Raising a 2-RDM bound without knowing the answer: one S–F σ bond and three lone pairs of sulfur difluoride with its S–F3 bond stretched to 3.75 Å

Sulfur difluoride (F₂S, SMILES FSF, with its heavy atoms numbered from the left), with its S–F3 bond stretched from 1.63 to 3.75 Å. It lies in the xy plane. We keep 8 electrons in 8 localized RHF/cc-pVDZ orbitals, and freeze the other 26. Filled in the mean field: 1 = p(F1), 2 = p(F3), 3 = pz(F3), 4 = σ(S–F3). Empty: 5 = σ*(S–F3), 6 = outer p(F3), 7 = outer pz(F3), 8 = outer p′(F3). Outer orbitals lie beyond the valence shells.

H = Σ h_pq E_pq + ½ Σ (pq|rs)(E_pq E_rs − δ_qr E_ps), where E_pq = a_p†a_q + b_p†b_q, and a and b annihilate up and down electrons. Our bounds are for this finite model, defined by these rounded integrals, with h_pq = h_qp, (pq|rs) = (qp|rs) = (rs|pq) and all others zero. Repulsion integrals under 15 were replaced by their mean field. All energies are in millihartree.
h11 = −2470, h22 = −4411, h33 = −4410, h44 = −3555, h55 = −2622, h66 = −2380, h77 = −2378, h88 = −2427, h14 = 180, h15 = −53, h18 = 106, h26 = 964, h37 = 963, h45 = 1180, h48 = −811, h58 = 587
(11|11) = 833, (11|22) = 131, (11|33) = 131, (11|44) = 182, (11|55) = 281, (11|66) = 130, (11|77) = 129, (11|88) = 140, (22|22) = 899, (22|33) = 810, (22|44) = 591, (22|55) = 347, (22|66) = 743, (22|77) = 681, (22|88) = 684, (33|33) = 899, (33|44) = 591, (33|55) = 347, (33|66) = 681, (33|77) = 743, (33|88) = 684, (44|44) = 516, (44|55) = 369, (44|66) = 506, (44|77) = 506, (44|88) = 553, (55|55) = 377, (55|66) = 307, (55|77) = 307, (55|88) = 335, (66|66) = 660, (66|77) = 600, (66|88) = 601, (77|77) = 660, (77|88) = 601, (88|88) = 662
(15|15) = 41, (23|23) = 45, (24|24) = 30, (26|26) = 181, (27|27) = 19, (28|28) = 20, (34|34) = 30, (36|36) = 19, (37|37) = 181, (38|38) = 20, (45|45) = 216, (48|48) = 121, (58|58) = 63, (67|67) = 30, (68|68) = 30, (78|78) = 30
(11|15) = −135, (11|18) = −23, (11|45) = 76, (11|58) = 19, (22|14) = −50, (22|15) = 39, (22|18) = −21, (22|26) = −245, (22|37) = −218, (22|45) = −298, (22|48) = 172, (22|58) = −142, (33|14) = −50, (33|15) = 39, (33|18) = −21, (33|26) = −218, (33|37) = −245, (33|45) = −298, (33|48) = 172, (33|58) = −142, (44|14) = −29, (44|15) = 36, (44|26) = −141, (44|37) = −141, (44|45) = −182, (44|48) = 125, (44|58) = −98, (55|15) = 21, (55|26) = −69, (55|37) = −69, (55|48) = 66, (55|58) = −37, (66|14) = −40, (66|15) = 32, (66|18) = −16, (66|26) = −177, (66|37) = −165, (66|45) = −240, (66|48) = 128, (66|58) = −110, (77|14) = −40, (77|15) = 32, (77|18) = −16, (77|26) = −165, (77|37) = −177, (77|45) = −240, (77|48) = 128, (77|58) = −110, (88|14) = −44, (88|15) = 35, (88|18) = −17, (88|26) = −170, (88|37) = −170, (88|45) = −264, (88|48) = 143, (88|58) = −123
(14|26) = 16, (14|37) = 16, (14|45) = 39, (23|67) = 31, (24|25) = −20, (24|68) = −25, (25|68) = 17, (26|37) = 142, (26|45) = 97, (26|48) = −115, (26|58) = 84, (27|36) = 19, (28|46) = −16, (34|35) = −20, (34|78) = −25, (35|78) = 17, (37|45) = 97, (37|48) = −115, (37|58) = 84, (38|47) = −16, (45|48) = −84, (45|58) = 79, (48|58) = −84

We want a good lower bound on the energy E of the lowest singlet, and will compare with a trial state only at the end. The variational 2-RDM (two-electron reduced density matrix) lower bound, or bootstrap, is a semidefinite program. Its unknowns are the one- and two-body moments (expectation values), and it minimizes ⟨H⟩ under conditions that the true state meets. The moments that it finds, the minimizer, need not be those of any state. They can be taken real, and averaged over spin rotations and the changes of orbitals' signs that leave H unchanged. We start with the sum rules ⟨N⟩ = 8, ⟨E_pq N⟩ = 8⟨E_pq⟩ and ⟨S²⟩ = 0, and with ⟨O†O⟩ ≥ 0 for every O that removes two electrons (the P condition), adds two (Q) or moves one (G). At each step we try further conditions, going on to larger ones, up to a limit, if none gains much. We shortlist them by their results, and from that list keep the cheapest that gains at least three quarters as much as the best.

For orbital 1, say, α1 = a1†a1, β1 = b1†b1, α1′ = 1 − α1, n1 = E11, m1 = 2 − n1, q1 = n1 − 1, S1 is its spin, and z1, s1 and d1 project on zero, single and double occupation. Numbers are computed in floating point unless they are called proved. Proved bounds are rounded outwards. Unproved energies and gains can be off by 1 in their last digit, as we round them so that they add up. Working uses the printed numbers, an expectation value given without working uses the unrounded moments, and a 0 may be a small number rounded.

Step 1. P, Q and G give −17311.282. We show a few of the moments, rounded, in units of 10⁻⁴.
moment | meaning | minimizer
m3 | holes in pz(F3) | 5331
m2 | holes in p(F3) | 4757
m4 | holes in σ(S–F3) | 2917
m4q5 | holes in σ(S–F3) times excess electrons in σ*(S–F3) | 2667
m3m4 | holes in pz(F3) times holes in σ(S–F3) | 1529
m3q5 | holes in pz(F3) times excess electrons in σ*(S–F3) | 1384
S3·S5 | spin correlation of pz(F3) and σ*(S–F3) | −2867
S2·S5 | spin correlation of p(F3) and σ*(S–F3) | −2554
S3·S4 | spin correlation of pz(F3) and σ(S–F3) | −1061
E54 | an electron from σ(S–F3) to σ*(S–F3) | −4366
E84 | an electron from σ(S–F3) to outer p′(F3) | 951
E62E84 | electrons from p(F3) to outer p(F3) and from σ(S–F3) to outer p′(F3) | 816

Erdahl's T1 condition is ⟨O†O + OO†⟩ ≥ 0 for any sum O of products of three annihilators. The three-body terms cancel. T2 is like T1, but for products of a creator followed by two annihilators. The negative eigenvalues of the whole T1 matrix, over spin orbitals, add up to −499 in those units, with most weight on products of the orbitals 236 (7%), 237 (6%), 167 (4%) and 238 (4%). Those of T2 add up to −2661, led by 7†37 (3%), 6†26 (3%), 8†48 (2%) and 7†47 (2%).

To find the numbered tests, we scan thousands of simple inequalities at the minimizer, and pick a few that it breaks, favouring short ones with a large estimated gain.

(1) An odd number of electrons in p(F3), pz(F3), outer p(F3) and outer pz(F3) leaves a net spin. With Y = m2 + m3 − n6 − n7 − 1 and T = S2 − S3 + S6 − S7, Y + 2Tz is odd, so its square is at least 1, and averaging over rotations gives 3Y² + 4T² ≥ 3.
⟨Y²⟩ = ⟨1 − m2 − m3 + 3 n6 + 3 n7 + 2 z2 + 2 z3 + 2 d6 + 2 d7 + 2 m2m3 − 2 m2n6 − 2 m2n7 − 2 m3n6 − 2 m3n7 + 2 n6n7⟩ = 10000 − 4757 − 5331 + 3(113) + 3(108) + 2(41) + 2(40) + 2(35) + 2(34) + 2(93) − 2(177) − 2(69) − 2(72) − 2(170) + 2(37) = 159
⟨T²⟩ = ⟨¾ s2 + ¾ s3 + ¾ s6 + ¾ s7 − 2 S2·S3 + 2 S2·S6 − 2 S2·S7 − 2 S3·S6 + 2 S3·S7 − 2 S6·S7⟩ = ¾(4676) + ¾(5252) + ¾(43) + ¾(40) − 2(13) + 2(−37) − 2(12) − 2(12) + 2(−35) − 2(−12) ≈ 7314
⟨3Y² + 4T² − 3⟩ = 3(159) + 4(7314) − 30000 = −267, which is impossible.

(2) W = S3·S7 − S2·S7 vanishes unless outer pz(F3) has an unpaired electron. If only orbital 3 has one too, W ≥ −¾, and if only 2 has, W ≥ −¼. If both have, W is 0 in the quartet and ±½√3 in the doublets. So, rounding down, W ≥ −⅞ s7.
⟨⅞ s7 + S3·S7 − S2·S7⟩ = ⅞(40) + (−35) − 12 = −12, which is impossible.

(3) This tests the amplitude for moving an electron from pz(F3) to outer pz(F3) with the T2 operators u = b7†a3a7, v = b6†a3a6 and w = b3†a3a7, writing (u,v) for ⟨u†v + vu†⟩.
(u,u) = ⟨α3α7β7′ + α3′α7′β7⟩ = ⟨½ n7 − d7 + ⅔ S3·S7⟩ = ½(108) − 34 + ⅔(−35) ≈ −3.3, which is already impossible
(v,v) = ⟨α3α6β6′ + α3′α6′β6⟩ = ⟨½ n6 − d6 + ⅔ S3·S6⟩ = ½(113) − 35 + ⅔(12) = 29.5
(w,w) = ⟨α3β3′α7 + α3′β3α7′⟩ = ⟨½ m3 − z3 + ⅔ S3·S7⟩ = ½(5331) − 40 + ⅔(−35) ≈ 2602
(u,v) = ⟨−a6†b7†b6a7⟩ = ⟨⅔ S6·S7⟩ = ⅔(−12) = −8
(u,w) = ⟨b7†b3α3′ − b7†b3α7⟩ = ⟨−½ E73n7 + ½ E73m3⟩ = −½(14) + ½(−290) = −152
(v,w) = ⟨−a7†b6†b3a6⟩ = ⟨−⅙ E73n6 − ⅓ E63E76⟩ = −⅙(18) − ⅓(5) ≈ −4.7
For O = 15u + 4v + w, (O,O) = 225(−3.3) + 16(29.5) + 2602 + 120(−8) + 30(−152) + 8(−4.7) ≈ −3226, which is impossible.

Braces limit O to some orbitals. Three sets in braces give the orbitals for each of O's three factors. Doublet or quartet limits O to that spin. We can ask that a few orbitals have a positive reduced density matrix, with only the electron numbers and spins that the other orbitals can complete. Its higher moments are new unknowns, shared with any other condition on those orbitals.
A condition's cost is its number of Lagrange multipliers: one for an equation or inequality, and r(r + 1)/2 for each spin block with r rows, which makes 6304 for P, Q and G. Its least eigenvalue is that of its matrix at the current minimizer, in the moments' units, with a row for each distinct product of operators. Its gain is the rise in the bound when we add it and solve again. A density matrix has a row for each allowed state. Higher moments are chosen to make the least eigenvalue as large as possible, even where kept conditions share them.
To search for good orbitals for a type of condition, we estimate the gains of many choices, solve with up to three of the most promising, and list the best. Other candidates may just take the orbitals of a numbered test. In all we solve with 15 conditions, and list 10.
condition | cost | least eigenvalue | gain
(2) alone | 1 | – | 0.059
(1) alone | 1 | – | 0.083
T2 on {3,7} | 39 | −12 | 0.328
density matrix of {3,6,7} | 105 | −0.95 | 0.837
density matrix of {2,3,7} | 105 | −1.5 | 0.617
quartet T2 on {2,3,6,7} | 300 | −16 | 1.112
(3) for every choice of orbitals | 336 | – | 0.940
T1 on {2,3,5,6,7} | 875 | −22 | 0.361
density matrix of {2,3,6,7} | 945 | −0.65 | 4.275
quartet T2 on {6,7,8}†{2,5,6,7,8}{4,5,6,7,8} | 1035 | −12 | 0.711
We keep the density matrix of {2,3,6,7}, and the bound rises to −17307.007.

Step 2. From here on we mostly pick moments that have changed a lot, or that a test below depends on.
moment | meaning | last minimizer | minimizer
m2 | holes in p(F3) | 4757 | 4018
S2·S5 | spin correlation of p(F3) and σ*(S–F3) | −2554 | −2146
S7·S8 | spin correlation of outer pz(F3) and outer p′(F3) | −9 | −17
E54² | a pair from σ(S–F3) to σ*(S–F3) | −74 | −213
E84E58 | electrons from σ(S–F3) to outer p′(F3) and from outer p′(F3) to σ*(S–F3) | −83 | −96

The negative eigenvalues of T1 add up to −436, led by 348 (10%), 358 (8%), 248 (7%) and 357 (5%). Those of T2 add up to −1574, led by 8†48 (5%), 8†58 (3%), 4†45 (2%) and 5†45 (2%).

(4) This tests the amplitude for moving an electron from σ(S–F3) to σ*(S–F3) with the T2 operators u = b8†a4a8, v = b8†a5a8 and w = b7†a4a7.
(u,u) = ⟨α4α8β8′ + α4′α8′β8⟩ = ⟨½ n8 − d8 + ⅔ S4·S8⟩ = ½(196) − 39 + ⅔(−68) ≈ 13.7
(v,v) = ⟨α5α8β8′ + α5′α8′β8⟩ = ⟨½ n8 − d8 + ⅔ S5·S8⟩ = ½(196) − 39 + ⅔(−7) ≈ 54
(w,w) = ⟨α4α7β7′ + α4′α7′β7⟩ = ⟨½ n7 − d7 + ⅔ S4·S7⟩ = ½(94) − 14 + ⅔(6) = 37
(u,v) = ⟨a5†a4α8 − a5†a4β8⟩ = ⟨−⅙ E54n8 − ⅓ E84E58⟩ = −⅙(−8) − ⅓(−96) ≈ 33
(u,w) = ⟨−a7†b8†b7a8⟩ = ⟨⅔ S7·S8⟩ = ⅔(−17) ≈ −11.3
(v,w) = 0
For O = 4u − 2v + w, (O,O) = 16(13.7) + 4(54) + 37 − 16(33) + 8(−11.3) − 4(0) ≈ −146, which is impossible.

T2′ extends T2 by letting each of its two squares add its own single annihilators, on any of the same orbitals, to O.
We solve with 25 conditions, and list 12. From a long list like this one we also drop some at random, but never the best of all.
condition | cost | least eigenvalue | gain
(4) with any coefficients | 6 | −6.5 | 0.077
density matrix of {4,5,8} | 105 | −1.6 | 0.428
T2 on {7,8}†{4,5}{7,8} | 172 | −7.0 | 0.093
quartet T2 on {4,5,7,8} | 300 | −11 | 0.380
T2 on {4,5,8} | 423 | −8.3 | 0.169
quartet T2 on {3,4,5,7,8} | 1275 | −15 | 0.619
quartet T2 on {4,5,6,7,8} | 1275 | −14 | 0.751
T1 on {1,2,3,4,5,8} | 2695 | −20 | 1.120
T2′ on {4,5,6,8}†{4,5}{1,5,6,8} | 2891 | −12 | 0.498
T1 on {2,3,4,5,6,7,8} | 6958 | −22 | 1.449
T2′ on {3,4,5,7,8}†{3,4,5}{4,5,7,8} | 7140 | −13 | 0.484
quartet T2 on {2,3,4,6,7,8}†{2,4,5,6,7,8}{3,4,5,6,7,8} | 8001 | −21 | 1.237
We keep T1 on {1,2,3,4,5,8}, and the bound rises to −17305.887.

Step 3.
moment | meaning | last minimizer | minimizer
m2 | holes in p(F3) | 4018 | 3687
m3 | holes in pz(F3) | 5953 | 6142
S2·S5 | spin correlation of p(F3) and σ*(S–F3) | −2146 | −1948
E54² | a pair from σ(S–F3) to σ*(S–F3) | −213 | −314
E73E54 | electrons from pz(F3) to outer pz(F3) and from σ(S–F3) to σ*(S–F3) | 112 | −56

The negative eigenvalues of T1 add up to −231, led by 246 (8%), 358 (7%), 337 (6%) and 348 (5%). Those of T2 add up to −1072, led by 8†48 (4%), 4†45 (3%), 7†48 (3%) and 8†46 (2%).

We solve with 8 conditions, and list 7.
condition | cost | least eigenvalue | gain
T2 on {1,4,5,8} | 2380 | −4.5 | 0.141
T1 on {2,6}{2,3,4,6,7,8}{3,4,5,6,7,8} | 2810 | −12 | 0.214
quartet T2 on {3,4,5,7,8}†{2,4,5,7,8}{3,4,5,7,8} | 2850 | −9.0 | 0.231
T1 on {2,3,4,5,6,7,8} | 6958 | −15 | 0.590
all of T1 | 15792 | −16 | 0.939
quartet T2 | 25200 | −15 | 1.282
T2 on {5,6,7,8}†{2,3,4,5,8}{1,4,5,6,7,8} | 25566 | −10 | 0.654
We keep quartet T2, and the bound rises to −17304.605.

Step 4.
moment | meaning | last minimizer | minimizer
m3 | holes in pz(F3) | 6142 | 6466
z4 | σ(S–F3) empty | 183 | 96
S3·S5 | spin correlation of pz(F3) and σ*(S–F3) | −3292 | −3467
E54 | an electron from σ(S–F3) to σ*(S–F3) | −4225 | −4306
E62E54 | electrons from p(F3) to outer p(F3) and from σ(S–F3) to σ*(S–F3) | 275 | 133

The negative eigenvalues of T1 add up to −51, led by 248 (10%), 348 (10%), 226 (10%) and 458 (6%).

We solve with 3 conditions, and list 2.
condition | cost | least eigenvalue | gain
density matrix of {1,4,5,8} | 945 | −0.20 | 0.399
all of T1 | 15792 | −6.8 | 0.237
We keep the density matrix of {1,4,5,8}, and the bound rises to −17304.206.

We stop here, as the conditions' gains have become small next to their total so far.

How much is still missing? The bound has risen by 7.076, while the sum of T2's negative eigenvalues, in units of 10⁻⁴, has gone from −2661 to −149. But that sum can't see what T2 itself misses, so a small one doesn't mean a small gap. To know, we need an upper bound.
A configuration lists the number of electrons in each orbital. The upper bound comes from a trial state, here the lowest singlet eigenvector, at −17300.121. Its main configurations, with their weights rounded down, are 22121000 70.7%, 22112000 26.8%, 22111001 0.56%, 21111101 0.30%, 20121200 0.16%, 22021010 0.16%. So the gap was 11.161 and is now 4.085, with 63% of it closed.

These four additions cost 29785. Leaving out each addition in turn would lose 3.369, 0.007, 0.964 and 0.399. For comparison, P, Q and G would leave 8.733 with all of T1 at a cost of 15792, or 0.252 with all of T2′ at a cost of 164856.

For the conditions that we kept, the Lagrange multipliers write H as a constant plus terms with nonnegative expectation values (a sum-of-squares certificate, too long to print). Rounding them and the trial state, checking in exact arithmetic and rounding the result outwards proves −17304.207 ≤ E ≤ −17300.120.
Evaluating the certificate in the trial state shows where the remaining gap is, rounded so as to add up: 0.575 in P, 0.001 in Q, 0.627 in G, 2.026 in the density matrix of {2,3,6,7}, 0.037 in T1 on {1,2,3,4,5,8}, 0.765 in quartet T2 and 0.054 in the density matrix of {1,4,5,8}.